Delsarte–Yudin bounds for 33 particles on the sphere S¹⁵ with the Riesz repulsion 1/r²

N = 33 classical particles lie on the unit sphere in ℝ¹⁶, and r is the chord between two. The energy E sums 1/r² over all 528 pairs, and E₀ is its minimum.

Bounds are rounded outwards (lower ones down, upper ones up) after allowing for numerical error, which can move even a round value. Gaps come from the printed bounds, and shares of the gap are rounded so that they add up.

With t = x·y = 1 − r²/2, a pair has f(t) = 1/(2 − 2t). The zonal polynomials of S¹⁵ are P₁ = t, P₂ = (16t² − 1)/15, P₃ = (6t³ − t)/5, P₄ = (120t⁴ − 36t² + 1)/85, … By the addition theorem, each structure factor S_k = 1 + (2/33) Σ_pairs P_k(t) is a sum of squares. For h = Σ c_k P_k,
E = 544.5 c₀ − 16.5 h(1) + Σ_pairs (f − h) + 16.5 Σ_(k≥1) c_k S_k,
so E₀ ≥ 544.5 c₀ − 16.5 h(1) if h ≤ f and c₁, c₂, … ≥ 0.

Where should h touch f? The uniform moments are ⟨t^j⟩ = 0, 1/16, 0, 1/96, … If S₁ to S_m vanished, a particle's 32 partners would have Σ t^j = 33⟨t^j⟩ − 1 = −1, 17/16, −1, −21/32, … up to j = m. Rule m, the Gauss or Radau quadrature for these sums, puts w partners at each root t of a polynomial. As f's derivatives are nonnegative, its Hermite interpolant there is an h ≤ f. Each has c_k ≥ 0, and proves E₀ ≥ 16.5 Σ w f. The last column is the rule's own 1 + Σ w P_(m+1)(t), which no real configuration can make negative. All entries are calculated from the unrounded t and w.
m | polynomial | t (w) | f(t) | lower bound | S_(m+1)
1 | 32t + 1 | −1/32 (32) | 0.4848 | 255.99 | −1.1
2 | (t + 1)(496t − 1) | −1 (1.06), 0.002 (30.94) | 0.2500, 0.5010 | 260.133 | −0.075
3 | 256t² + 240t − 1 | −0.942 (1.2), 0.004 (30.8) | 0.2575, 0.5021 | 260.266 | 2.3
At m = 4, the rule has a root outside (−1, 1). Rule 3 has S₅ = 0.20, S₆ = 1.6, S₇ = 0.35, S₈ = 1.6, S₉ = 0.50, and nothing negative up to k = 16, so by duality those degrees add nothing.

For an explicit h of degree 3, round the nodes to −0.9, −0.9, 0, 0 (doubled where h is tangent). Calculated unrounded and shown to 6 decimals, f's divided differences are
order 0: 0.263158, 0.263158, 0.5, 0.5
order 1: 0.138504, 0.263158, 0.5
order 2: 0.138504, 0.263158
order 3: 0.138504
h = 0.263158 + 0.138504(t + 0.9) + 0.138504(t + 0.9)² + 0.138504(t + 0.9)²t
= 0.5 + 0.5t + 0.387812t² + 0.138504t³
= 0.524238 + 0.523084 P₁ + 0.363573 P₂ + 0.11542 P₃.
Here f − h = (t + 0.9)²t² f⁽⁴⁾(ξ)/24 ≥ 0, h(1) = 1.52632 and E₀ ≥ 260.26.

The best of 1000 numerical descents has, numerically, 2 kinds of site (28 + 5). Its pairs lie at t = −1 (×14), −0.809 (×5), 0 (×504), 0.309 (×5), where f = 0.2500, 0.2764, 0.5000, 0.7236 (at the unrounded t). Its verified energy gives 260.266 ≤ E₀ ≤ 260.501. Random positions average 284.31, so the correlation energy (the amount that the upper bound saves) is 23.81. Relative to the correlation energy, the gap is 19% at degree 1, 1.5% at 2 and 0.99% at 3.

Of the remaining gap of 0.235, Σ (f − h) supplies 64.0% (all shares are uncertified, and from unrounded values). Here the trial's pairs are assigned to the relaxed optimum's nearest shell in t:
r | partners, relaxed | partners, trial | share of gap
1.411 | 30.8 | 30.85 | 60.8%
1.971 | 1.20 | 1.15 | 3.2%
The S_k supply 36.0%. Forbidding P_k at degree 3 adds the last column to the relative gap. A 0 means zero within the solvers' tolerance.
k | c_k | relaxed S_k | trial S_k | share of gap | loss
1 | 0.523 | 0 | 0 | 0% | 339%
2 | 0.360 | 0 | 0.014 | 36.0% | 18%
3 | 0.111 | 0 | 3.5×10⁻⁹ | under 0.1% | 0.56%

No slack term can exceed the gap, so a ground state has every r ≥ 0.92 (by interval bounds on the last f − h; the trial's least is 1.176) and S₁ ≤ 0.235/(16.5c₁) ≤ 0.028, or |Σx| ≤ 0.97.